The band edge of a layered potential

(a) A particle on the line has H = −d²/dx² + V (ħ²/2m = 1). V is periodic, and each period has layers of widths w = (1, 1/2, 1/2, 1/2) and heights h = (0, 10, 3, 4). Enclose the bottom E₀ of the spectrum.
(b) As in (a), with h = (0, 10, 8, 4).

Bounds are rounded outwards (lower ones down, upper ones up), the free gap is rounded down, and the rank-one test's sum is rounded up. Percentages come from the rounded numbers as printed.

(a) The bottom belongs to a periodic function, and H ≥ V + W′ − W² for any W. The mean of V is μ = (5 + 3/2 + 2)/(5/2) = 17/5, an upper bound. With W′ = μ − V, W passes the interfaces at 0, 17/5, 1/10, 3/10, 0 plus a constant, so centring it gives E₀ ≥ 17/5 − (17/10)² = 51/100 = 0.51.

On one period −d²/dx² ≥ Δ(1 − |1⟩⟨1|), with Δ ≤ 4π²/(Σw)², the free gap, and |1⟩ the normalized constant. By Cauchy–Schwarz, H ≥ E if E < Δ and Σw/(h + Δ − E) ≤ Σw/Δ. Here 16π²/25 > 25/4 = Δ, and E = 19/10 passes the rank-one test: 20/87 + 10/287 + 10/147 + 10/167 ≤ 0.3927 ≤ 2/5. So E₀ ≥ 19/10 = 1.9.

For an upper bound let g be periodic with mean zero and g″ = V − μ, so that ∫Vg = −∫g′². At depth t in each layer, the first-order correction is
  g = 3/8 + 11t/10 − 17t²/10: ∫g′² = 397/300, ∫g² = 4187/24000
  g = −9/40 − 23t/10 + 33t²/10: ∫g′² = 133/200, ∫g² = 6917/48000
  g = −11/20 + t − t²/5: ∫g′² = 61/150, ∫g² = 703/12000
  g = −1/10 + 4t/5 + 3t²/10: ∫g′² = 91/200, ∫g² = 827/48000
In all ∫g′² = 57/20, ∫g² = 631/1600 and ∫(V − μ)g² = 2069/6000. So 1 + (2/3)g gives E₀ ≤ 17/5 + (−38/15 + 2069/13500)/(5/2 + 631/3600) < 2.511.

So 1.900 ≤ E₀ ≤ 2.511, a gap of 63% of the depth below V's mean (0.965). Numerically (uncertified) E₀ ≈ 2.4350. On the same scale the lower bounds 0.510 and 1.900 miss it by 199% and 55%, and the upper bounds 3.400 and 2.511 by 100% and 7.9%.

(b) The mean of V is μ = (5 + 4 + 2)/(5/2) = 22/5, an upper bound. With W′ = μ − V, W passes the interfaces at 0, 22/5, 8/5, −1/5, 0 plus a constant, so centring it gives E₀ ≥ 22/5 − (23/10)² = −89/100 = −0.89, no better than min V.

Here 16π²/25 > 25/4 = Δ, and E = 7/3 passes the rank-one test: 12/47 + 6/167 + 6/143 + 6/95 ≤ 0.3964 ≤ 2/5. So E₀ ≥ 7/3 > 2.33.

At depth t in each layer, the first-order correction is
  g = 1/2 + 8t/5 − 11t²/5: ∫g′² = 148/75, ∫g² = 189/500
  g = −1/10 − 14t/5 + 14t²/5: ∫g′² = 98/75, ∫g² = 547/3000
  g = 9t²/5 − 4/5: ∫g′² = 27/50, ∫g² = 881/4000
  g = −7/20 + 9t/5 − t²/5: ∫g′² = 217/150, ∫g² = 403/12000
In all ∫g′² = 79/15, ∫g² = 977/1200 and ∫(V − μ)g² = 103/750. So 1 + (2/3)g gives E₀ ≤ 22/5 + (−632/135 + 206/3375)/(5/2 + 977/2700) < 2.79.

So 2.33 ≤ E₀ ≤ 2.79, a gap of 27% of the depth below V's mean (1.69). Numerically (uncertified) E₀ ≈ 2.709. On the same scale the lower bounds −0.89 and 2.33 miss it by 213% and 22%, and the upper bounds 4.40 and 2.79 by 100% and 4.8%.